The best order of 6 unequal ions on a ring

6 classical particles move on a circle of radius 1: 3 of kind A (charge q = 3), 2 of kind B (charge q = 4) and 1 of kind C (charge q = 6). A pair at chord distance r adds qq′/r. Find the order in the ground state, and enclose its energy E₀.

Bounds, including the cost of other orders, are rounded outwards (lower ones down, upper ones up), and the closest rival's energy down and its slack up. Percentages come from the printed bounds.

Clusters first. Each pair is best off diametrically opposite, which gives AA 3 × 4.5, AB 6 × 6, AC 3 × 9, BB 1 × 8, BC 2 × 12. So E₀ ≥ 108.5. The sum of a triple's three such pair energies has the minimum (certified as below) AAA 15.588 (×1), AAB 19.019 (×6), AAC 25.733 (×3), ABB 23.051 (×3), ABC 30.938 (×6), BBC 36.823 (×1). Each pair lies in 4 triples, and dividing the total by 4 gives E₀ ≥ 124.62. The 15 clusters of 4, divided by 6, give 137.32. The 6 clusters of 5, divided by 4, give 147.86.

In a fixed cyclic order a pair's angle θ stays between 0 and 2π, and with r = 2 sin(θ/2) its energy has a second derivative of at least (1/8)qq′. Under shifts δ with Σqδ = 0, the pairs' Taylor terms ½ × (1/8)qq′(δ − δ′)² add up to (23/16)Σqδ², as Σq = 23. So trial angles with net torques G (per radian) bound their whole order by E ≥ E_trial − Σ (4/23)G²/q. Take ABABAC at 0, 57, 113.5, 170, 227, 293.5 degrees. For each later particle, a row gives the distance, the pair energy and the torque on that particle, each calculated from the angles.
A₁ | 0.9543, 12.574431, 11.5796 | 1.6726, 5.380933, 1.7639 | 1.9924, 6.022919, 0.2635 | 1.8341, 4.906985, −1.0668 | 1.0966, 16.414574, −12.5182
B₂ | 0.9466, 12.676422, 11.796 | 1.6678, 9.59364, 3.1749 | 1.9924, 6.022919, 0.2635 | 1.7618, 13.622575, −3.6598
A₃ | 0.9466, 12.676422, 11.796 | 1.6726, 5.380933, 1.7639 | 2, 9, 0
B₄ | 0.9543, 12.574431, 11.5796 | 1.7618, 13.622575, 3.6598
A₅ | 1.0966, 16.414574, 12.5182
particle | G | slack
A₁ | −0.022 | 2.8×10⁻⁵
B₂ | 0.005 | 1.1×10⁻⁶
A₃ | 0 | 0
B₄ | −0.005 | 1.1×10⁻⁶
A₅ | 0.022 | 2.8×10⁻⁵
C₆ | 0 | 0
The rows' pair energies sum to 45.299842 + 41.915556 + 27.057355 + 26.197006 + 16.414574. The minimum for ABABAC is therefore in [156.88427, 156.88434].

trial for ABABAC | lower | upper | gap/E₀
equal spacing | 154.2 | 157.6 | 2.2%
equilibrium rounded to 5° | 155.8 | 157.1 | 0.83%
equilibrium rounded to 1° | 156.855 | 156.889 | 0.022%
equilibrium rounded to 0.1° | 156.884276 | 156.884335 | 3.8×10⁻⁵%
Measured from the final upper bound, the cluster bounds leave 31%, 21%, 12% and 5.8%.

The closest rival, AABBAC, taken at 0, 51.4, 107.9, 170.1, 227.3, 293.8, has the torques −0.0262, 0.0239, −0.0613, 0.0287, 0.0118, 0.0231, so it can't go below its energy less its slack, 156.9005 − 0.0003 = 156.9002. Certifying all 6 orders (up to rotation and reflection) at their equilibria, in interval arithmetic, took under 0.01 s.
rank | order | spacings, each to the nearest degree | E, at least
1 | ABABAC | 57, 57, 57, 57, 66, 66 | 156.884325
2 | AABBAC | 51, 56, 62, 57, 66, 66 | 156.9005
3 | AABABC | 51, 56, 56, 57, 73, 66 | 156.9573
4 | AABACB | 51, 56, 57, 67, 73, 57 | 156.9684
5 | AAABBC | 51, 51, 56, 63, 73, 66 | 157.000
6 | AAABCB | 51, 51, 57, 73, 73, 57 | 157.060
The first equilibrium's energy is at most 156.884326. So 156.884325 ≤ E₀ ≤ 156.884326, and the ground state is ABABAC. Any inequivalent order costs at least 0.016 more, about 0.010% of E₀.